Sturmian bounds for LiH₈¹⁰⁺ as a heptagonal umbrella

Nucleus 1 (charge 1) is at (0,0,0); nuclei 2–8 (charge 1) are at height z = −0.48, 1.38 from the z axis, at azimuths 0°, 360/7°, …, 2160/7°; nucleus 9 (charge 3) is at (0,0,0.72). They are held fixed. An electron in ℝ³, at distances r₁, …, r₉ from them, has H = −½Δ − 1/r₁ − … − 1/r₈ − 3/r₉ in atomic units. We enclose its ground energy E.

Bounds are rounded outwards (lower ones down, upper ones up), and the ratios Mv/v up for E's lower bound and down for its upper one. Gaps and percentages of −E come from the printed bounds.

The point group C₇v makes the sites within {2–8} equivalent. The table gives the distances Rᵢⱼ, the potential of the other charges Zⱼ, and ⟨H⟩ (rounded up) in each nucleus's own 1s orbital. Distances, overlaps and matrices are shown rounded, but used unrounded.
site | to 1 | to 2–8 | to 9 | Σ Zⱼ/Rᵢⱼ | 1s energy
1 | – | 1.46 (×7) | 0.72 | 8.96 | −7.12
2 | 1.46 | 1.20 (×2), 2.16 (×2), 2.69 (×2) | 1.83 | 5.67 | −5.56
9 | 0.72 | 1.83 (×7) | – | 5.22 | −9.65
Site 9 gives E ≤ −9.65, and merging all 11 units of charge gives E ≥ −60.5.

In the inner product of −½Δ + k²/2, k/rᵢ = Σₙ Pᵢₙ/n, where Pᵢₙ projects on the n² Sturmians of shell n about site i (hydrogen orbitals, all with exponent k). So H ≥ −k²/2 exactly when K = Σ ZᵢPᵢₙ/n is at most k (Birman–Schwinger). Past shell N, replacing 1/n by 1/(N+1) raises K and gives a lower bound on E, while replacing it by 0 gives an upper bound. As Σₙ Pᵢₙ = 1, either leaves a finite matrix.

For N = 1, K ≤ 5.5 + ½Σ ZᵢPᵢ₁, and that sum's nonzero eigenvalues are those of Mᵢⱼ = S(Rᵢⱼ)Zⱼ, with the overlap S(R) = (1+kR)e^(−kR). For a positive v, the top one lies between the least and greatest (Mv)ᵢ/vᵢ (Collatz–Wielandt). At k = 7.1, S(0.72) = 0.037, S(1.20) = 0.0019 and the rest are under 0.0005. Here are M, with its columns summed over equivalent sites, and a v:
M | 1 | 2–8 | 9 | v | Mv/v
1 | 1 | 0.002 | 0.110 | 1 | 1.113
2 | <0.001 | 1.004 | <0.001 | 1 | 1.005
9 | 0.037 | <0.001 | 3 | 1 | 3.038
So K ≤ 5.5 + 3.038/2 ≤ 7.1, and E ≥ −25.205.
For the upper bound, K ≥ Σ ZᵢPᵢ₁. At k = 3.1, S(0.72) = 0.347, S(1.20) = 0.115, S(1.46) = 0.060, S(1.83) = 0.023, S(2.16) = 0.0096 and S(2.69) = 0.0022. Here are M, with its columns summed over equivalent sites, and a v:
M | 1 | 2–8 | 9 | v | Mv/v
1 | 1 | 0.418 | 1.041 | 1 | 4.121
2 | 0.060 | 1.254 | 0.069 | 0 | –
9 | 0.347 | 0.161 | 3 | 3 | 3.115
So K reaches 3.115 ≥ 3.1, and E ≤ −4.805.

More shells, with k tuned, give these bounds in interval arithmetic. Only functions invariant under C₇v are needed, as the ground state is positive.
N | functions | tail 11/(N+1) | lower | upper | gap/(−E) | time
1 | 3 | 11/2 | −24.6 | −5.0 | 199% | 20 ms
2 | 10 | 11/3 | −16.2 | −5.8 | 105% | 10 ms
3 | 22 | 11/4 | −13.0 | −6.9 | 62% | 10 ms
4 | 40 | 11/5 | −11.4 | −8.0 | 34% | 20 ms
6 | 98 | 11/7 | −10.29 | −9.37 | 9.3% | 30 ms
8 | 194 | 11/9 | −10.06 | −9.65 | 4.2% | 50 ms
12 | 550 | 11/13 | −9.95 | −9.80 | 1.5% | 0.2 s
16 | 1184 | 11/17 | −9.914 | −9.850 | 0.65% | 1.4 s
19 | 1896 | 11/20 | −9.905 | −9.863 | 0.43% | 4.1 s
From N = 12 to 19 the gap falls like N^−2.8. The upper bound passes site 9's −9.65 by N = 12. An uncertified Ritz calculation in 432 Gaussians gives −9.888.

A cut only misprices the weight beyond it. Here, uncertified, are the N = 19 trial state's weights ⟨Pᵢₙ⟩ in percent, the Gaussians' ⟨1/rᵢ⟩ = −∂E/∂Zᵢ, and the same derivative of the N = 2 lower bound.
site | n=1 | 2 | 3 | 4 | 5 | 6 | 7 | n>7 | ⟨1/rᵢ⟩ | at N=2
1 | 19.4 | 39.2 | 26.4 | 6.0 | 3.2 | 1.5 | 1.0 | 3.3 | 1.61 | 2.02
2 | 0.1 | 0.8 | 5.0 | 16.5 | 27.4 | 20.3 | 8.2 | 21.7 | 0.580 | 1.86
9 | 78.9 | 17.4 | 3.3 | 0.4 | <0.1 | <0.1 | <0.1 | <0.1 | 2.86 | 5.56
So ⟨−½Δ⟩ ≈ −9.888 + 1.61 + 7×0.580 + 3×2.86 ≈ 4.4. Cutting only some sites from 12 shells to 2 drops the lower bound from −9.943 to −15.68 for {2–8} (58% of −E), −10.04 for {1} (0.98%) and −9.949 for {9} (0.061%).

Changing the charge of {9}, at N = 12:
charge | E
0.75 | [−5.9851, −5.9807]
1.5 | [−6.8317, −6.8233]
2.25 | [−8.079, −8.039]
3 | [−9.95, −9.80]
3.75 | [−12.47, −12.15]
4.5 | [−15.63, −15.06]
E is concave in it, with slope −⟨1/r₉⟩. So the chords from 3 to 2.25 and 3.75 prove 2.2 ≤ ⟨1/r₉⟩ ≤ 3.56.